Effective mass along ∇x from the ground state's density, in a hexagonal lattice with space group P6₃/mcm

In the infinite continuum, H = −∇² + (∇²√ρ)/√ρ has ground state √ρ, where

ρ = 1 + 0.2 C₁ + 0.3 C₂
C₁ = cos x + cos y + cos(x − y)
C₂ = [sin(2x − y) − sin(x − 2y) − sin(x + y)] sin z

The coordinates are the phases of the reciprocal basis vectors, in which ∇² = ∂x² + ∂x∂y + ∂y² + 0.25∂z². For small k along ∇x the lowest band is φ|k|². Bound φ = m/m*, which is also a mean-field condensate's superfluid fraction at this density.

Bounds and percentage ranges are rounded outwards (lower limits down, upper ones up). Percentages come from the printed numbers.

For periodic u, the state √ρ exp(iκ(x + u)) has energy κ²J, where J = ⟨ρ|∇(x + u)|²⟩ is a mean over the cell. The best u is exact to order κ², so φ = min J. Subdividing the cell proves 0.18 ≤ ρ ≤ 1.83, so φ ≥ 0.18. By Cauchy–Schwarz, any conserved current also gives a lower bound. A uniform one gives φ ≥ 1/⟨1/ρ⟩ ≥ 0.85. At fixed x, ρ averages to 1 + 0.2 cos x, so the best u(x) gives the harmonic mean of that, φ ≤ 0.980.

Any u has a residual r = ∇·ρ∇(x + u), and correcting it would lower J by exactly ⟨r (−∇·ρ∇)⁻¹ r⟩. Replacing ρ there by its extremes puts the minimum between J − R/0.18 and J − R/1.83, where R = ⟨r (−∇²)⁻¹ r⟩. These 18 waves are needed, with −∇²f = tf:

wave | t | mean square
f₁ = sin x | 1 | 1/2
f₂ = sin y + sin(x − y) | 1 | 1
f₃ = cos(2x − y) sin z − cos(x + y) sin z | 3.25 | 1/2
f₄ = cos y sin z − cos(x − y) sin z | 1.25 | 1/2
f₅ = sin(2x − y) + sin(x + y) | 3 | 1
f₆ = sin 2x | 4 | 1/2
f₇ = sin(2x − y) cos 2z + sin(x + y) cos 2z | 4 | 1/2
f₈ = sin 2y + sin(2x − 2y) | 4 | 1
f₉ = cos 2y sin z − cos(2x − 2y) sin z | 4.25 | 1/2
f₁₀ = cos(3x − y) sin z − cos(2x + y) sin z | 7.25 | 1/2
f₁₁ = cos(3x − 2y) sin z − cos(x + 2y) sin z | 7.25 | 1/2
f₁₂ = cos(2x − 3y) sin z − cos(x − 3y) sin z | 7.25 | 1/2
f₁₃ = sin 3x | 9 | 1/2
f₁₄ = sin 3y + sin(3x − 3y) | 9 | 1
f₁₅ = sin 3x cos 2z | 10 | 1/4
f₁₆ = sin 3y cos 2z + sin(3x − 3y) cos 2z | 10 | 1/2
f₁₇ = sin(4x − 2y) + sin(2x + 2y) | 12 | 1
f₁₈ = sin(4x − 2y) cos 2z + sin(2x + 2y) cos 2z | 13 | 1/2

∇x·∇C₁ = −f₁ − 0.5 f₂ and ∇x·∇C₂ = 1.5 f₃. So u = 0 has r = −0.2 f₁ − 0.1 f₂ + 0.45 f₃ and R = 0.2²×(1/2)/1 + 0.1²×1/1 + 0.45²×(1/2)/3.25 ≈ 0.061154, giving 0.660 ≤ φ ≤ 0.967, which gains nothing from below. Next vary u in f₁, f₂ and f₃.

−∇·(C₁∇f₁) = (1/4) f₂ + (3/4) f₅ + f₆
−∇·(C₂∇f₁) = (1/4) f₄ − (1/2) f₉ − (5/4) f₁₀
−∇·(C₁∇f₂) = (1/2) f₁ − (1/4) f₂ + (3/4) f₅ + f₈
−∇·(C₂∇f₂) = (1/4) f₄ − (1/2) f₉ − (5/4) f₁₁ + (5/4) f₁₂
−∇·(C₁∇f₃) = −(7/8) f₄ − (13/8) f₉ + (19/8) f₁₀ + (19/8) f₁₁
−∇·(C₂∇f₃) = (3/8) f₅ − (1/2) f₇ − (9/4) f₁₃ − (9/8) f₁₄ + (5/2) f₁₅ + (5/4) f₁₆ + (3/2) f₁₇ − (13/8) f₁₈

With coefficients c₁, c₂ and c₃, J = 1 + 0.2 c₁ + 0.2 c₂ − 0.45 c₃ + 0.5 c₁² + 0.1 c₁c₂ + 0.95 c₂² + 1.625 c₃². Near its minimum, u = −0.19 f₁ − 0.1 f₂ + 0.14 f₃ has J ≈ 0.9403 and
r = 0.0045 f₂ − 0.005 f₃ + 0.04625 f₄ + 0.02775 f₅ + 0.038 f₆ + 0.021 f₇ + 0.02 f₈ + 0.002 f₉ − 0.13775 f₁₀ − 0.104 f₁₁ + 0.0375 f₁₂ + 0.0945 f₁₃ + 0.04725 f₁₄ − 0.105 f₁₅ − 0.0525 f₁₆ − 0.063 f₁₇ + 0.06825 f₁₈.
Then R ≈ 0.00529 (its largest parts being 25% from f₁₀, 16% from f₄ and 14% from f₁₁), so 0.910 ≤ φ ≤ 0.938. The best u has the symmetry of ∇x·∇ρ, and all such waves up to a cutoff give:

symmetrized waves in u | J ≤ | φ ≥ | φ ≤ | width/(1 − φ) | time
8 with t ≤ 3.25 | 0.940 | 0.916 | 0.937 | 32% | 1 ms
18 with t ≤ 6.25 | 0.939 | 0.917 | 0.937 | 30% | 0.9 ms
42 with t ≤ 10 | 0.9355 | 0.9301 | 0.9350 | 7.4% | 1 ms
93 with t ≤ 18.25 | 0.9346 | 0.9330 | 0.9345 | 2.3% | 2 ms
208 with t ≤ 31 | 0.93427 | 0.93401 | 0.93425 | 0.36% | 4 ms
463 with t ≤ 52 | 0.934211 | 0.934185 | 0.934208 | 0.035% | 11 ms

So 1.070425 ≤ m*/m ≤ 1.070452. Second order in ρ − 1 gives 1 − 0.061154, which is provably too high, by 7.0% to 7.1% of 1 − φ. Along ∇z, φ lies in [0.9944, 0.9945], so that direction is lighter.

Changing the modulation gives:

ρ | second order | certified φ
1 + 0.1 C₁ + 0.15 C₂ | 0.9847 | [0.9845, 0.9846]
1 − 0.1 C₁ − 0.15 C₂ | 0.9847 | [0.9841, 0.9842]
1 + 0.3 C₂ | 0.9688 | [0.9666, 0.9667]
1 + 0.2 C₁ | 0.9700 | [0.9706, 0.9707]